An electron in a fourfold-symmetric island with 9 facets

In nm, the crystal is cut out by z ≥ 0, x + 2z ≤ 13 and x + y + 3z ≤ 14, with their images under x → −x, y → −y and x ↔ y. Bound the lowest eigenvalue λ of the continuum −∇² with hard walls, and the confinement energy 38.1λ/m meV for an effective mass of m = 0.2 electron masses.

Bounds are rounded outwards (lower ones down, upper ones up). Gaps, percentages and energies in meV come from the printed bounds.

facet | copies | corners | area | distance from (0, 0, 2) | copies×area/distance
z = 0 | 1 | (−13, −1, 0), (−1, −13, 0), (1, −13, 0), (13, −1, 0), (13, 1, 0), (1, 13, 0), (−1, 13, 0), (−13, 1, 0) | 388 | 2 | 194
x + 2z = 13 | 4 | (13, −1, 0), (13, 1, 0), (11, 0, 1) | √5 | 9√5/5 | 20/9
x + y + 3z = 14 | 4 | (0, 0, 14/3), (11, 0, 1), (13, 1, 0), (1, 13, 0), (0, 11, 1) | 95√11/3 | 8√11/11 | 1045/6

The volume is 776/3 + 12 + 3040/9 = 5476/9, and a ball of that volume has a lower level (Faber–Krahn), so λ ≥ 0.3571. A trial state that is constant on scaled copies of the surface gives λ ≤ π²Σ(area/distance)/(3×volume) ≈ π²×370.39/(3×608.44), at most 2.003.

The section at height z has the area S = 388 − 160z + 14z² for 0 ≤ z ≤ 1 and 392 − 168z + 18z² for 1 ≤ z ≤ 14/3. By Faber–Krahn in the plane it costs at least V = (2.4048255…)²π/S, so the lowest level of −f″ + Vf is a lower bound. With each slab's least V, integrate −f″ + Vf = 0.697f downwards from f(14/3) = 0:

down to z | largest S | V ≥ | −f′/f
4.5 | 0.5000 | 36.3 | 7.86
4.25 | 3.125 | 5.81 | 3.24
4 | 8.000 | 2.27 | 2.03
3.75 | 15.13 | 1.20 | 1.43
3.5 | 24.50 | 0.741 | 1.06
3.25 | 36.13 | 0.502 | 0.801
3 | 50.00 | 0.363 | 0.597
2.75 | 66.13 | 0.274 | 0.426
2.5 | 84.50 | 0.215 | 0.275
2.25 | 105.1 | 0.172 | 0.133
2 | 128.0 | 0.141 | −0.0076
1.75 | 153.1 | 0.118 | −0.154
1.5 | 180.5 | 0.100 | −0.318
1.25 | 210.1 | 0.0864 | −0.514
1 | 242.0 | 0.0750 | −0.772
0.75 | 275.9 | 0.0658 | −1.16
0.5 | 311.5 | 0.0583 | −1.87
0.25 | 348.9 | 0.0520 | −3.86
0 | 388.0 | 0.0468 | −192

With no node, λ ≥ 0.697. Among states even under x → −x and y → −y, Liu's Crouzeix–Raviart bound (18739 faces) puts the first two levels above 0.787 and 1.23. Given the second, Lehmann–Goerisch turns each Ritz upper bound into a lower one, here with polynomials on 162 tetrahedra:

degree | functions | lower | upper | gap/upper | time
2 | 210 | 0.853 | 0.978 | 13% | 40 ms
3 | 714 | 0.9407 | 0.9493 | 0.91% | 0.1 s
4 | 1700 | 0.94674 | 0.94745 | 0.075% | 0.3 s
6 | 5766 | 0.947239 | 0.947339 | 0.011% | 1.7 s

With 0.947239 ≤ λ ≤ 0.947339, the energy is 180.449 to 180.469 meV, of which Faber–Krahn proves 38% and the slices 74%. The lowest level that is odd under x → −x lies in [1.3504, 1.3575], by the same method, so it is 76.7 to 78.2 meV higher.